The order of the low levels of LiHe₂⁵⁺ (isosceles triangle with apex angle 120°, R = 2 bohr)

Two electrons move in the continuum around fixed nuclei: Li and He(2) are each a distance R from He(1), at an angle of 120°, where R = 2. In atomic units Ĥ = h₁ + h₂ + 1/r₁₂, with h = −∇²/2 − 3/r_Li − 2/r_He(1) − 2/r_He(2). Energies omit the nuclear repulsion, 4/2 + 6/2 + 6/3.464 ≈ 6.732. The point group is Cs, with Li at (1.51, 0, 0), He(1) at (−0.38, −0.65, 0) and He(2) at (−1.89, 0.65, 0). Levels are numbered 1¹A′, 2¹A′, … in each sector. How much of their order can be proved?

Bounds are rounded outwards (lower ones down, upper ones up). Gaps come from the printed numbers.

The states of h below −1.49 are counted by the eigenvalues above 1 of its Birman–Schwinger kernel. Expanding that in 1518 Sturmians, with a bound on the rest, shows that eigenvalue number 18 is at most 0.979, so there are only 17: 12×a′ + 5×a″. Gaussian orbitals |i⟩ approximate those, and 7×a′ + 3×a″ more allow for correlation. Bounds on their residuals prove h ≥ Σ eᵢ|i⟩⟨i| − 1.49(1 − P), where P projects on all 27. These are the main ones used below, with their radius about the centre of charge, their mean inverse distance from each kind of centre (which shows where they sit) and their e:

orbital | √⟨r²⟩ | ⟨1/r_Li⟩ | ⟨1/r_He(1)⟩ | ⟨1/r_He(2)⟩ | e
1a′ | 1.58 | 2.97 | 0.52 | 0.29 | −6.100
2a′ | 1.14 | 0.55 | 1.90 | 0.60 | −4.533
3a′ | 2.00 | 0.33 | 0.68 | 1.90 | −3.837
4a′ | 1.60 | 0.72 | 0.70 | 0.45 | −2.802
1a″ | 1.8 | 0.67 | 0.62 | 0.38 | −2.746
5a′ | 1.8 | 0.80 | 0.75 | 0.43 | −2.623

Without repulsion a configuration has its bare energy, the sum of its e. A state with an electron outside P is only known to lie above −6.100 − 1.49 = −7.590, a ceiling on every bound from these orbitals. Bazley's projection restores part of the repulsion: by Cauchy–Schwarz, 1/r₁₂ is at least the operator that is (Q r₁₂ Q)⁻¹ on a set Q of configurations and 0 elsewhere, so that replacement lowers every level. Here Q holds all 729 products, and the true Ĥ in the same space gives upper bounds (11 s). Each gap is relative to the level's distance below the one-electron ion at −6.093.

level | leading configuration (uncertified) | its bare energy | lower | upper | gap
1¹A′ | (1a′)² 85% | −6.100 − 6.100 = −12.200 | −10.679 | −10.528 | 3.4%
1³A′ | 1a′ 2a′ 98% | −6.100 − 4.533 = −10.633 | −10.143 | −10.128 | 0.37%
2¹A′ | 1a′ 2a′ 83% | −6.100 − 4.533 = −10.633 | −10.087 | −10.040 | 1.2%
2³A′ | 1a′ 3a′ 98% | −6.100 − 3.837 = −9.937 | −9.605 | −9.585 | 0.57%
3¹A′ | 1a′ 3a′ 95% | −6.100 − 3.837 = −9.937 | −9.596 | −9.571 | 0.72%
3³A′ | 1a′ 4a′ 93% | −6.100 − 2.802 = −8.902 | −8.340 | −8.320 | 0.90%
1³A″ | 1a′ 1a″ 88% | −6.100 − 2.746 = −8.846 | −8.307 | −8.289 | 0.82%
4¹A′ | 1a′ 4a′ 86% | −6.100 − 2.802 = −8.902 | −8.302 | −8.269 | 1.5%
1¹A″ | 1a′ 1a″ 82% | −6.100 − 2.746 = −8.846 | −8.289 | −8.268 | 0.97%
5¹A′ | (2a′)² 75% | −4.533 − 4.533 = −9.066 | −8.155 | −8.099 | 2.8%
4³A′ | 1a′ 5a′ 91% | −6.100 − 2.623 = −8.723 | −8.123 | −8.093 | 1.5%

The same calculation puts every other level at −8.068 or above, so exactly 6·1 + 5·3 = 21 states lie lower, counting each level's spin and spatial degeneracy. The proved order is 1¹A′ < 1³A′ < 2¹A′ < {2³A′, 3¹A′} < 3³A′ < {1³A″, 4¹A′, 1¹A″} < {5¹A′, 4³A′}, with chains of overlapping enclosures in braces. Repulsion puts 1¹A″ below 5¹A′, although 1a′ 1a″ starts 0.220 above (2a′)².

Separate Temple–Lehmann bounds with correlated Gaussians narrow 1¹A′ to [−10.539537, −10.539454], 1³A′ to [−10.129329, −10.129062], 2¹A′ to [−10.04532, −10.04516], 3¹A′ to [−9.57297, −9.57273] and 1³A″ to [−8.29353, −8.29194]. That sharpens the order to 1¹A′ < 1³A′ < 2¹A′ < 2³A′ < 3¹A′ < 3³A′ < {4¹A′, 1³A″, 1¹A″} < {5¹A′, 4³A′}. Within braces, 1³A″ lies below 1¹A″.

Where one configuration makes up at least half of both a triplet and a singlet of the same symmetry, the best of these enclosures test Hund's rule. The means are those of the pure configuration in each spin:

configuration | levels | ⟨r₁₂⟩ | ⟨1/r₁₂⟩ | singlet − triplet | lower level
1a′ 2a′ | 1³A′, 2¹A′ | 2.16, 2.11 | 0.510, 0.562 | [0.083742, 0.084169] | triplet
1a′ 3a′ | 2³A′, 3¹A′ | 3.27, 3.27 | 0.331, 0.339 | [0.01203, 0.03227] | triplet
1a′ 4a′ | 3³A′, 4¹A′ | 1.93, 1.86 | 0.630, 0.733 | [0.018, 0.071] | triplet
1a′ 1a″ | 1³A″, 1¹A″ | 1.93, 1.86 | 0.623, 0.699 | [0.00294, 0.02553] | triplet